Ground-state conditions that use the Hamiltonian: 6 electrons in 6 orbitals of the molecule C=NBC with its B–H7 bond stretched to 3.00 Å

The molecule C₂H₆BN (SMILES C=NBC, with its heavy atoms numbered from the left), with its B–H7 bond stretched from 1.17 to 3.00 Å. Bond lengths in Å: C1–N 1.24; B–C4 1.59. We keep 6 electrons in 6 atom-centred combinations of RHF/cc-pVDZ orbitals, and freeze the other 24. They are 1 = sp(B→C4), 2 = sp(C4→B), 3 = p(C1), 4 = p(N), 5 = sp(B→H7), 6 = s(H7).

H = Σ h_pq E_pq + ½ Σ (pq|rs)(E_pq E_rs − δ_qr E_ps), where E_pq = a_p†a_q + b_p†b_q, and a and b annihilate up and down electrons. Our bounds are for this finite model, defined by these rounded integrals, with h_pq = h_qp, (pq|rs) = (qp|rs) = (rs|pq) and all others zero. Repulsion integrals under 2 were replaced by their mean field. All energies are in millihartree.
h11 = −1800, h22 = −1727, h33 = −1351, h44 = −1823, h55 = −1695, h66 = −1245, h12 = −444, h13 = −20, h14 = 82, h15 = −48, h16 = 2, h23 = 3, h24 = −22, h25 = 40, h26 = −5, h34 = −163, h35 = 9, h36 = −6, h45 = −103, h46 = 8, h56 = −1
(11|11) = 663, (11|22) = 470, (11|33) = 181, (11|44) = 306, (11|55) = 454, (11|66) = 174, (22|22) = 796, (22|33) = 153, (22|44) = 228, (22|55) = 300, (22|66) = 143, (33|33) = 615, (33|44) = 367, (33|55) = 179, (33|66) = 113, (44|44) = 763, (44|55) = 297, (44|66) = 143, (55|55) = 526, (55|66) = 227, (66|66) = 566
(12|12) = 15, (14|14) = 3, (15|15) = 40, (25|25) = 6, (34|34) = 7, (45|45) = 4, (56|56) = 6
(11|12) = 33, (11|13) = 4, (11|14) = 13, (11|15) = −6, (11|24) = 3, (11|25) = −9, (11|34) = −4, (11|35) = 2, (11|45) = −3, (11|56) = −24, (22|12) = 4, (22|13) = 3, (22|14) = 10, (22|15) = −10, (22|16) = 2, (22|25) = −34, (22|26) = −3, (22|56) = −14, (33|14) = 4, (33|15) = −14, (33|23) = −4, (33|24) = −3, (33|25) = 4, (33|34) = −8, (33|35) = 3, (33|36) = 5, (33|45) = −2, (33|56) = −3, (44|14) = 10, (44|15) = −33, (44|16) = 4, (44|24) = −12, (44|25) = 9, (44|34) = −15, (44|35) = 4, (44|45) = −9, (44|46) = 5, (44|56) = −10, (55|12) = 3, (55|13) = 2, (55|15) = 16, (55|16) = −3, (55|24) = 2, (55|25) = 16, (55|34) = −3, (55|45) = −9, (55|56) = −17, (66|15) = 9, (66|16) = −4, (66|25) = 6, (66|26) = 2, (66|35) = −3, (66|36) = 6, (66|45) = −4, (66|46) = 2, (66|56) = −11
(12|14) = 2, (12|15) = −2, (12|25) = −3, (14|45) = −2, (15|16) = −5, (15|45) = −4

We want to raise a lower bound on the energy E of the lowest singlet by using that it is an eigenstate, and not just any state. The variational 2-RDM (two-electron reduced density matrix) lower bound, or bootstrap, is a semidefinite program. Its unknowns are the one- and two-body moments (expectation values), and it minimizes ⟨H⟩ under conditions that the true state meets. The moments that it finds, the minimizer, need not be those of any state. They can be taken real, and averaged over spin rotations. They obey the sum rules ⟨N⟩ = 6, ⟨E_pq N⟩ = 6⟨E_pq⟩ and ⟨S²⟩ = 0, with ⟨b_p†a_q S₊⟩ = 0 since S₊ = Σ a_p†b_p annihilates a singlet. The usual conditions are ⟨O†O⟩ ≥ 0 for every O that removes two electrons (the P condition), adds two (Q) or moves one (G), and each splits into a singlet and a triplet block by the spin of O. We first tried the removal, attachment and spin-flip conditions below on top of P, Q and G, with thresholds just under the exact ones, but together they closed under 1% of the gap. So, to give them more to do, we start with P and Q alone. At each step we try further conditions, going on to larger ones, up to a limit, if none gains much. We shortlist them by their results, and from that list keep the cheapest that gains at least nine tenths as much as the best.

For orbital 1, say, α1 = a1†a1, β1 = b1†b1, α1′ = 1 − α1, n1 = E11, m1 = 2 − n1, q1 = n1 − 1, S1 is its spin, and s1 projects on single occupation. A configuration lists the number of electrons in each orbital. The upper bound comes from a trial state, here the lowest singlet eigenvector, at −6993.318. Its main configurations, with their weights rounded down, are 111111 29.5%, 021111 14.6%, 110211 8.7%, 201111 7.9%, 020211 4.6%, 112011 4.4%. Numbers are computed in floating point unless they are called proved. Proved bounds are rounded outwards. Unproved energies and gains can be off by 1 in their last digit, as we round them so that they add up. Working uses the printed numbers, an expectation value given without working uses the unrounded moments, and a 0 may be a small number rounded.

If O takes the state into sectors whose energies are all at least E + Δ, then ⟨O†[H, O]⟩ ≥ Δ⟨O†O⟩. With O a combination of single annihilators (removal) or creators (attachment), this is a matrix condition on the two-body moments, as in the extended Koopmans theorem. For spin flips, O is a combination of the a_p†b_q, and we add the same inequality for O†, which cancels the three-body terms.

We need proved thresholds Δ. The trial state proves E ≤ −6993.318, and P, Q and G prove these bounds on the neighbouring sectors, all rounded outwards.
Removing an electron gives a doublet, at least −6716.359. So removal energies are at least −6716.359 − (−6993.318) ≥ 276.
Adding an electron gives a doublet, at least −6909.121. So attachment energies are at least −6909.121 − (−6993.318) ≥ 84.
Flipping a spin gives a triplet, at least −6967.060. So spin-flip energies are at least −6967.060 − (−6993.318) ≥ 26.

Step 1. P and Q give −7088.208, which leaves a gap of 94.890. We show a few of the moments, rounded, in units of 10⁻³. We mostly pick ones that differ a lot from the trial state's, or that a test below depends on.
moment | meaning | trial state | minimizer
q1q5 | excess electrons in sp(B→C4) times excess electrons in sp(B→H7) | −8 | −338
q3q5 | excess electrons in p(C1) times excess electrons in sp(B→H7) | 5 | 1515
S3·S5 | spin correlation of p(C1) and sp(B→H7) | 64 | −438
S4·S6 | spin correlation of p(N) and s(H7) | 51 | −458
E52 | an electron from sp(C4→B) to sp(B→H7) | −12 | −65
E65 | an electron from sp(B→H7) to s(H7) | 625 | 117
E65n6 | an electron from sp(B→H7) to s(H7), times electrons in s(H7) | 426 | 78
Against the trial state, the minimizer changes the terms of H that move no electrons by −450.35. Among the others, it saves most on moving an electron from sp(C4→B) to sp(B→H7) (−3.70), then an electron from sp(B→C4) to sp(B→H7) (−3.24), then an electron from sp(B→C4) to p(N) (−1.48).

The largest Δ at which each condition holds in the trial state is 303 for removal, 102 for attachment and 33 for spin flips, and in the minimizer 418, 126 and 5. That leaves out the eigenvectors of the right-hand side's matrix with eigenvalues under 0.0001.

At each step we search separately for broken removal, attachment and spin-flip inequalities, and reserve up to two numbered tests for them in this step, and up to one in each later step, even if other kinds of test promise more. To find the other numbered tests, we scan thousands of simple inequalities at the minimizer, and pick a few that it breaks, favouring short ones with a large estimated gain.

(1) This tests the energy of flipping a spin in s(H7), with O = a6†b6. We write out the commutator's largest terms, with the moments as plain numbers, and add the others last.
⟨[O†, [H, O]]⟩ = ⟨69 E65 + 10 E65q4 + 16 S5·S6 − 17 E65m5 + 11 E65n6 + 24 E65q1 + 3 E65q3 + …⟩ = 69(0.1167) + 10(0.2107) + 16(−0.1288) − 17(0.0716) + 11(0.0777) + 24(0.0317) + 3(−0.2213) + (−0.28) ≈ 7.55
⟨O†O + OO†⟩ = ⟨s6⟩ = 0.9737
With Δ = 26, ⟨[O†, [H, O]]⟩ − Δ⟨O†O + OO†⟩ = 7.55 − 26(0.9737) ≈ −17.77, which is impossible. The trial state gives 7.57. Mixing in 17.77/25.34 ≈ 70% of the trial state would repair it, so alone it can close at most that much of the gap.

(2) X = q3 − q1 − q5 takes integer values, so X² ≥ X.
⟨X⟩ = ⟨q3 − q1 − q5⟩ = −36 − (−115) − (−32) = 111
⟨X²⟩ = ⟨3 − s1 − s3 − s5 − 2 q1q3 + 2 q1q5 − 2 q3q5⟩ = 3000 − 635 − 912 − 927 − 2(299) + 2(−338) − 2(1515) = −3778
⟨½X(X − 1)⟩ = ½(−3778) − ½(111) = −1944.5, which is impossible. The trial state gives 399. So alone it can close at most 1944.5/2343.5 ≈ 83% of the gap.

Erdahl's T1 condition is ⟨O†O + OO†⟩ ≥ 0 for any sum O of products of three annihilators. The three-body terms cancel. T2 is like T1, but for products of a creator followed by two annihilators. T2′ extends T2 by letting each of its two squares add its own single annihilators, on any of the same orbitals, to O. Braces limit O to some orbitals. Doublet or quartet limits O to that spin.
A condition's cost is its number of Lagrange multipliers: one for an equation or inequality, and r(r + 1)/2 for each spin block with r rows, which makes 2034 for P, Q and G. Its least eigenvalue is that of its matrix at the current minimizer, in the moments' units, with a row for each distinct product of operators. Its gain is the rise in the bound when we add it and solve again.
To search for good orbitals for a type of condition, we estimate the gains of many choices, solve with up to three of the most promising, and list the best. Other candidates may just take the orbitals of a numbered test. In all we solve with 13 conditions, and list 9.
condition | cost | least eigenvalue | gain
(1) alone | 1 | – | 8.763
(2) alone | 1 | – | 42.658
removal energies ≥ 276 | 21 | – | 0.000
attachment energies ≥ 84 | 21 | – | 0.000
quartet T1 on {1,3,4,5,6} | 55 | −153 | 20.827
T2′ on {4,6} | 81 | −844 | 38.371
spin-flip energies ≥ 26 | 666 | – | 17.894
singlet G | 666 | −921 | 86.749
triplet G | 666 | −336 | 23.853
We keep singlet G, and the gap falls to 8.141.

Step 2. The unit is now 10⁻⁴.
moment | meaning | trial state | minimizer
S1·S2 | spin correlation of sp(B→C4) and sp(C4→B) | −4129 | −4230
S1·S6 | spin correlation of sp(B→C4) and s(H7) | −122 | −340
S3·S6 | spin correlation of p(C1) and s(H7) | −1189 | −1661
S4·S5 | spin correlation of p(N) and sp(B→H7) | −881 | −1396
E54 | an electron from p(N) to sp(B→H7) | 3189 | 3457

(3) This tests the amplitude for moving two electrons from sp(C4→B) and sp(B→H7) to sp(B→C4) and s(H7) with the T2 operators u = b6†a1a2, v = b6†a2a5 and w = b6†a1a6, writing (u,v) for ⟨u†v + vu†⟩.
(u,u) = ⟨α1α2β6′ + α1′α2′β6⟩ = ⟨β6 + α1α2 − α1β6 − α2β6⟩ = 5491 + 94 − 2587 − 2961 = 37
(v,v) = ⟨α2α5β6′ + α2′α5′β6⟩ = ⟨β6 + α2α5 − α2β6 − α5β6⟩ = 5491 + 2389 − 2961 − 3965 = 954
(w,w) = ⟨α1α6β6′ + α1′α6′β6⟩ = ⟨β6 + α1α6 − α1β6 − α6β6⟩ = 5491 + 2360 − 2587 − 1224 = 4040
(u,v) = ⟨−a5†a1α2 + a5†a1β6⟩ = −259 + 423 = 164
(u,w) = ⟨a6†a2α1 − a6†a2β6⟩ = −249 − (−244) = −5
(v,w) = ⟨a1†a6†a5a2⟩ = 1544
For O = 13u − 5v + 2w, (O,O) = 169(37) + 25(954) + 4(4040) − 130(164) + 52(−5) − 20(1544) = −6197, which is impossible. The trial state gives 1201. So alone it can close at most 6197/7398 ≈ 84% of the gap.

The stability condition is ⟨[O†, [H, O]]⟩ ≥ 0 for every combination O of the E_pq, which keeps N and S and so can't lower the energy.
We solve with 10 conditions, and list 8.
condition | cost | least eigenvalue | gain
(3) alone | 1 | – | 0.325
(3) with any coefficients | 6 | −33 | 0.329
removal energies ≥ 276 | 21 | – | 0.000
attachment energies ≥ 84 | 21 | – | 0.000
quartet T1 on {1,2,4,5,6} | 55 | −47 | 0.746
triplet G | 666 | −299 | 3.292
spin-flip energies ≥ 26 | 666 | – | 0.000
stability condition | 666 | – | 0.000
The last addition has cut the gain of spin-flip energies ≥ 26 from 17.894 to 0.000. We keep triplet G, and the gap falls to 4.849.

Step 3.
moment | meaning | trial state | minimizer
S2·S6 | spin correlation of sp(C4→B) and s(H7) | 40 | 126
S4·S5 | spin correlation of p(N) and sp(B→H7) | −881 | −1060
E54 | an electron from p(N) to sp(B→H7) | 3189 | 3350
E53n5 | an electron from p(C1) to sp(B→H7), times electrons in sp(B→H7) | 668 | 608
E63E56 | electrons from p(C1) to s(H7) and from s(H7) to sp(B→H7) | −3409 | −3666

(4) This tests the amplitude for moving an electron from p(C1) to sp(B→H7) with the T2 operators u = b5†a5a6, v = b3†a5a6, w = b5†a3a6 and x = b3†a4a5.
(u,u) = ⟨α5β5′α6 + α5′β5α6′⟩ = ⟨β5 − α5β5 + α5α6 − β5α6⟩ = 226
(v,v) = ⟨β3′α5α6 + β3α5′α6′⟩ = ⟨β3 − β3α5 − β3α6 + α5α6⟩ = 179
(w,w) = ⟨α3β5′α6 + α3′β5α6′⟩ = ⟨β5 − α3β5 + α3α6 − β5α6⟩ = 661
(x,x) = ⟨β3′α4α5 + β3α4′α5′⟩ = ⟨β3 − β3α4 − β3α5 + α4α5⟩ = 1394
(u,v) = ⟨b5†b3 − b5†b3α5 − b5†b3α6⟩ = 172
(u,w) = ⟨−a5†a3β5 + a5†a3α6⟩ = 362
(u,x) = ⟨a6†b3†b5a4⟩ = 66
(v,w) = ⟨−a5†b5†b3a3⟩ = 136
(v,x) = ⟨a6†a4β3 − a6†a4α5⟩ = 322
(w,x) = 0
For O = 8u − 6v − 3w + x, (O,O) = 64(226) + 36(179) + 9(661) + 1394 − 96(172) − 48(362) + 16(66) + 36(136) − 12(322) − 6(0) = −3549, which is impossible. The trial state gives 1973. So alone it can close at most 3549/5522 ≈ 64% of the gap.

Three sets in braces give the orbitals for each of O's three factors. We can ask that a few orbitals have a positive reduced density matrix, with only the electron numbers and spins that the other orbitals can complete. Its higher moments are new unknowns, shared with any other condition on those orbitals. A density matrix has a row for each allowed state. Higher moments are chosen to make the least eigenvalue as large as possible, even where kept conditions share them.
We solve with 29 conditions, and list 12. From a long list like this one we also drop some at random, but never the best of all.
condition | cost | least eigenvalue | gain
(4) alone | 1 | – | 0.150
(4) with any coefficients | 10 | −32 | 0.152
removal energies ≥ 276 | 21 | – | 0.000
attachment energies ≥ 84 | 21 | – | 0.000
quartet T1 on {1,2,4,5,6} | 55 | −25 | 0.423
T1 on {3,4,5,6} | 220 | −72 | 0.918
quartet T2 on {1,2,3,4,5}†{3,5,6}{4,5,6} | 465 | −69 | 0.917
T2′ on {3,4,5} | 606 | −52 | 0.293
spin-flip energies ≥ 26 | 666 | – | 0.000
T1 on {1,3,4,5,6} | 875 | −86 | 2.436
density matrices of {1,2,5,6} and {3,4,5,6} | 1720 | −3.0 | 2.620
quartet T2 on {1,2,3,4,5,6}†{1,4,5,6}{3,4,5,6} | 1830 | −82 | 2.916
We keep quartet T2 on {1,2,3,4,5,6}†{1,4,5,6}{3,4,5,6}, and the gap falls to 1.933.

Step 4.
moment | meaning | trial state | minimizer
S1·S5 | spin correlation of sp(B→C4) and sp(B→H7) | 69 | 123
S2·S5 | spin correlation of sp(C4→B) and sp(B→H7) | −92 | −157
S2·S6 | spin correlation of sp(C4→B) and s(H7) | 40 | 81
E41 | an electron from sp(B→C4) to p(N) | −1220 | −1271
E54 | an electron from p(N) to sp(B→H7) | 3189 | 3243
Against the trial state, the minimizer changes the terms of H that move no electrons by −2.82. Among the others, it saves most on moving an electron from p(N) to sp(B→H7) (−1.31), then an electron from sp(B→C4) to p(N) (−1.24), then an electron from sp(B→C4) to sp(B→H7) (−0.51).

We solve with 10 conditions, and list 7.
condition | cost | least eigenvalue | gain
removal energies ≥ 276 | 21 | – | 0.000
attachment energies ≥ 84 | 21 | – | 0.000
quartet T1 | 210 | −8.3 | 0.112
T2′ on {1,2,3} | 606 | 7.2 | 0.000
spin-flip energies ≥ 26 | 666 | – | 0.000
all of T1 | 2695 | −28 | 1.156
T2 on {1,2,5,6}†{1,2,5}{2,4,5,6} | 3906 | −19 | 0.230
We keep all of T1, and the gap falls to 0.777.

Step 5.
moment | meaning | trial state | minimizer
S2·S4 | spin correlation of sp(C4→B) and p(N) | 47 | 61
S2·S5 | spin correlation of sp(C4→B) and sp(B→H7) | −92 | −105
S4·S5 | spin correlation of p(N) and sp(B→H7) | −881 | −902
E41 | an electron from sp(B→C4) to p(N) | −1220 | −1236
E54 | an electron from p(N) to sp(B→H7) | 3189 | 3204

We solve with 13 conditions, and list 9.
condition | cost | least eigenvalue | gain
removal energies ≥ 276 | 21 | – | 0.000
attachment energies ≥ 84 | 21 | – | 0.000
quartet T1 | 210 | 0 | 0.000
T2′ on {1,2,3} | 606 | 5.8 | 0.000
spin-flip energies ≥ 26 | 666 | – | 0.000
density matrix of {1,2,4,5} | 860 | −0.11 | 0.239
T2 on {1,2,5,6}†{1,2,5}{2,4,5,6} | 3906 | −0.57 | 0.004
T2′ on {1,2,4,5,6} | 10455 | −12 | 0.398
T2′ on {1,3,4,5,6} | 10455 | −12 | 0.325
We keep T2′ on {1,2,4,5,6}, and the gap falls to 0.379.

How much does the threshold matter? The least spin-flip energy, from the sectors' lowest eigenvalues, is 32.7. We impose the spin-flip condition with several thresholds, valid or not.
Δ | bound at the start | with our other additions
−174 | −7088.208 | −6993.697
26 | −7070.314 | −6993.697
37 | −7061.720 | −6993.307
82 | −6955.416 | over 100 above the trial state
132 | over 100 above the trial state | over 100 above the trial state
From Δ = 37 on, a result lies above the trial state's −6993.318. So a threshold that is only guessed can give a false bound.

Our five additions cost 16312. Leaving out each addition in turn would lose 0.236, 0.016, 0.024, 0.324 and 0.398. For comparison, P, Q and G leave 4.849 alone, or 0.071 with all of T2′.

For the conditions that we kept, the Lagrange multipliers write H as a constant plus terms with nonnegative expectation values (a sum-of-squares certificate, too long to print). Rounding them and the trial state, checking in exact arithmetic and rounding the result outwards proves −6993.698 ≤ E ≤ −6993.318.
Evaluating the certificate in the trial state shows where the remaining gap is, rounded so as to add up: 0.013 in P, 0.010 in Q, 0.070 in singlet G, 0.019 in triplet G, 0.036 in quartet T2 on {1,2,3,4,5,6}†{1,4,5,6}{3,4,5,6}, 0.153 in all of T1 and 0.078 in T2′ on {1,2,4,5,6}.